Linear HHeH³⁺ along a magnetic field of 1.2e9 T

Nuclei of charges 1, 2 and 1 are fixed on the z axis at −0.2, 0 and 0.2, at distances r₁, r₂ and r₃ from the electron. In atomic units the nonrelativistic electron has H = ½(p + A)² − 2500 − 1/r₁ − 2/r₂ − 1/r₃, with A = 2500(−y, x, 0), so B = 5000, and the lowest Landau level is at 0. In the 3D continuum, enclose E, the lowest level with L_z = −1.

Bounds, including those on constants and percentages, are rounded outwards (lower ones down, upper ones up), as are the least and greatest depths. Gaps and percentages come from the printed numbers.

A share 0.028 of p²/2 holds the united charge's level n = 2 at −2/0.028, and lowers the Landau level by 5000(1 − √0.972) ≈ 70.5, so E ≥ −142.

The Landau level n costs 5000n. Let Vₙ(z) be the attraction's element between levels 0 and n. A unit charge at the origin has V₀ = 50·[(1 − 2ζ²)g + 2ζ]/2, with ζ = 50·|z| and g = √π exp(ζ²) erfc ζ. That peaks at ½√(2500π) ≤ 44.4, where (Vₙ/V₀)² = 1/8, 3/64 and 25/1024 for n = 1, 2, 3, and falls as 1/|z| − 0.0004/|z|³. On n ≥ 1, a computed matrix norm gives 1/r ≤ 0.73n√B, so the attraction uses at most 4·0.73/√5000 ≤ 0.042 of those levels' cost. Completing the square on them puts E between the lowest levels of the 1D wells V₀ (of all the nuclei) and
  W = V₀ + Y/0.958,  Y = Σ Vₙχₙ over all n ≥ 1.
Freezing z gives χₙ = Vₙ/(5000n), and Schur's test allows the smoothed χₙ = (5000n + ½p_z²)⁻¹Vₙ. The table's Y is summed from unrounded Vₙ.
z | axial attraction | V₀ | V₁ | V₂ | frozen Y | smoothed Y
0 | ∞ | 98.5 | 31.4 | 19 | 0.26 | 0.19
0.1 | 33.3 | 32.2 | 0.731 | 0.044 | 1.1e-4 | 1.2e-4
0.2 | ∞ | 56.7 | 15.7 | 9.6 | 0.066 | 0.049
0.2075 | 145 | 52.6 | 12.4 | 6.6 | 0.037 | 0.032
0.215 | 78.4 | 46.3 | 8.25 | 3.6 | 0.015 | 0.016
0.23 | 44.4 | 36.1 | 3.56 | 1.0 | 0.0026 | 0.0033
0.26 | 26.5 | 25.0 | 0.915 | 0.12 | 1.7e-4 | 2.1e-4
0.35 | 14.2 | 14.1 | 0.0923 | 0.0024 | 1.7e-6 | 1.8e-6
0.8 | 5.17 | 5.16 | 0.00269 | 4.1e-6 | 1.4e-9 | 1.4e-9

The nodes of u″ = −q²u, q² = 2(depth + ε), count the levels below ε. Take ε = −45.1 with the frozen W's greatest depth in each step, and ε = −33.7 with V₀'s least. Start from u′(0) = 0, by symmetry, and carry q and u′/u unrounded.
z | greatest | q | final u′/u | least | q | final u′/u
0 to 0.011 | 98.8 | 10.4 | −1.19 | 85.5 | 10.2 | −1.14
0.011 to 0.021 | 85.8 | 9.02 | −2.03 | 70.6 | 8.59 | −1.91
0.021 to 0.032 | 70.9 | 7.18 | −2.65 | 58.4 | 7.03 | −2.50
0.032 to 0.05 | 58.6 | 5.20 | −3.30 | 45.6 | 4.88 | −3.07
0.05 to 0.07 | 45.8 | 1.18 | −3.56 | 37.7 | 2.83 | −3.44
0.07 to 0.1 | 37.9 | 3.79i | −3.51 | 32.2 | 1.73i | −3.74
0.1 to 0.16 | 35.9 | 4.29i | −3.06 | 31.1 | 2.28i | −4.41
0.16 to 0.19 | 51.7 | 3.63 | −3.80 | 35.8 | 2.05 | −5.23
0.19 to 0.22 | 56.8 | 4.84 | −5.10 | 42.4 | 4.17 | −6.84
0.22 to 0.27 | 42.5 | 2.28i | −6.48 | 22.7 | 4.69i | −8.67
Beyond 0.27 the depths 22.9 and 0 add a node if u′/u < −6.66 and −8.21. With 0 and 1 nodes in z > 0, −45.1 ≤ E ≤ −33.7.

With fine steps, and χ₁ to χ_N smoothed and used in the trial f(z)(|0⟩ + Σχₙ|n⟩):
N | lower | upper | gap/binding | seconds
0 | −39.243 | −39.216 | 0.069% | 0.7
1 | −39.2400 | −39.2327 | 0.019% | 0.7
3 | −39.2396 | −39.2355 | 0.010% | 0.7
10 | −39.2395 | −39.2361 | 0.0087% | 0.7
40 | −39.2395 | −39.2361 | 0.0087% | 0.7
Relative gaps use the electron's binding energy at the best upper bound, 39.2361, or about 1070 eV. The adiabatic approximation, which keeps V₀ alone, has its level between −39.2187 and −39.2165. So the fine steps account for a gap of at most 0.0057%, and that approximation misses between 0.044% and 0.059% of the binding. The binding energy is overstated 3.6 times by the shared kinetic energy.

The adiabatic state has ⟨V₀⟩ ≈ 46.5 and √⟨z²⟩ ≈ 0.139 (uncertified), and rms distance from the axis √(4/5000) ≈ 0.0283.

At spacing R the nuclei repel with (9/2)/R:
R | E from | to | total from | to
0.05 | −57.072 | −57.065 | 32.928 | 32.935
0.1 | −49.627 | −49.622 | −4.627 | −4.622
0.15 | −43.670 | −43.665 | −13.670 | −13.665
0.2 | −39.240 | −39.236 | −16.740 | −16.736
0.3 | −33.553 | −33.549 | −18.553 | −18.549
0.4 | −30.444 | −30.440 | −19.194 | −19.190
0.8 | −26.736 | −26.732 | −21.111 | −21.107
These points don't bracket a minimum. A lone He⁺ with L_z = −1 has its lowest level between −24.152 and −24.149, below every total here.